E⊗e Jahn–Teller model: bounds on ⟨σz⟩

A doublet (σz = ±1, σ₊ = σ₋† = |↑⟩⟨↓|) couples to the two circular components a and b of an untruncated vibration. In units of a's quantum,
H = a†a + b†b + 0.4(aσ₊ + a†σ₋) + 0.4(b†σ₊ + bσ₋).
Enclose ⟨σz⟩ in the lowest of the states that H connects to |0,0,↓⟩ (no quanta in a, none in b).

Bounds are rounded outwards (lower ones down, upper ones up), and pivots are rounded down. Widths come from the printed numbers.

aσ₊ annihilates |0,0,↓⟩, and b†σ₊ and a†σ₋ alternately generate |0,0,↓⟩, |0,1,↑⟩, |1,1,↓⟩, |1,2,↑⟩, |2,2,↓⟩, …. In this chain d(n) = ⟨n|H|n⟩ and β(n) = ⟨n−1|H|n⟩², counting sites from 0.
|j,j,↓⟩: d(2j) = j + j = 2j, β(2j) = 0.16j.
|j,j+1,↑⟩: d(2j+1) = j + (j+1) = 2j + 1, β(2j+1) = 0.16(j+1).
Thus d = 0, 1, 2, 3, 4, 5, 6, 7, … and β = 0, 0.16, 0.16, 0.32, 0.32, 0.48, 0.48, 0.64, ….

The lowest state is a trial state for H + εσz, whose lowest level therefore obeys E(ε) ≤ E(0) + ε⟨σz⟩. So E(0) is needed from above, and E(±ε) from below. The state ψ = (100, −37, 7, −1) has Σψ² = 11419 and Σdψ² = 1369 + 98 + 3 = 1470, and the links subtract 2(3700√0.16 + 259√0.16 + 7√0.32) ≥ 3175.1, so ⟨H⟩ ≤ (1470 − 3175.1)/11419 ≤ −0.1493. Its own value of σz, (−10000 + 1369 − 49 + 1)/11419 ≈ −0.760, is no bound.

For ε = 0.05, d(2j) = 2j − 0.05 and d(2j+1) = 2j + 1.05. For any weight q > 0, a link can lower the energy by at most qψ(n)² + (β/q)ψ(n−1)², by a completed square. So H ≥ diag R, with R(n) = d(n) − q(n) − β(n+1)/q(n+1) and q(0) = 0. The weights q(2j) = 1.25j and q(2j+1) = 1.25(j+1) give
R(2j) = 2j − 0.05 − 1.25j − 0.128 = 0.75j − 0.178,
R(2j+1) = 2j + 1.05 − 1.25(j+1) − 0.128 = 0.75j − 0.328.
Beyond site 3, R(n) ≥ R(5) = 1.172 ≥ x = −0.1882, so there the pivots of H − x, eliminated inwards by p(n) = d(n) − x − β(n+1)/p(n+1), are at least q(n). From q(4) = 2.5, rounding down:
p(3): 3.2382 − 0.32/2.5 → 3.1102
p(2): 2.1382 − 0.32/3.1102 → 2.0353
p(1): 1.2382 − 0.16/2.0353 → 1.1595
p(0): 0.1382 − 0.16/1.1595 → 0.0002
All are positive, so E(0.05) ≥ −0.1882.

For ε = −0.05, d(2j) = 2j + 0.05 and d(2j+1) = 2j + 0.95. The same q gives R(2j) = 0.75j − 0.078 and R(2j+1) = 0.75j − 0.428. Beyond site 3, R(n) ≥ R(5) = 1.072 ≥ x = −0.1127, and from q(4) = 2.5:
p(3): 3.0627 − 0.32/2.5 → 2.9347
p(2): 2.1627 − 0.32/2.9347 → 2.0536
p(1): 1.0627 − 0.16/2.0536 → 0.9847
p(0): 0.1627 − 0.16/0.9847 → 0.0002
So E(−0.05) ≥ −0.1127.

Hence ⟨σz⟩ ≥ (−0.1882 + 0.1493)/0.05 = −0.778 and ⟨σz⟩ ≤ (−0.1493 + 0.1127)/0.05 = −0.732. With more digits in the energies:
last site kept | ε | lower | upper | width/range of σz
1 | ±0.1 | −0.93 | −0.53 | 0.20
1 | ±0.01 | −2.28 | 0.81 | 1.5
1 | ±0.001 | −16.2 | 14.7 | 15
3 | ±0.1 | −0.788 | −0.716 | 0.036
3 | ±0.01 | −0.762 | −0.750 | 0.0060
3 | ±0.001 | −0.777 | −0.735 | 0.021
6 | ±0.1 | −0.788 | −0.716 | 0.036
6 | ±0.01 | −0.7596 | −0.7525 | 0.0036
6 | ±0.001 | −0.75644 | −0.75574 | 3.5e-4

The curvature −E″(0) ≈ 0.70 adds about 0.70|ε| to the width at small ε, while errors in the energies are divided by |ε|. From the row with last site 6 and ε = ±0.001, −0.75644 ≤ ⟨σz⟩ ≤ −0.75574.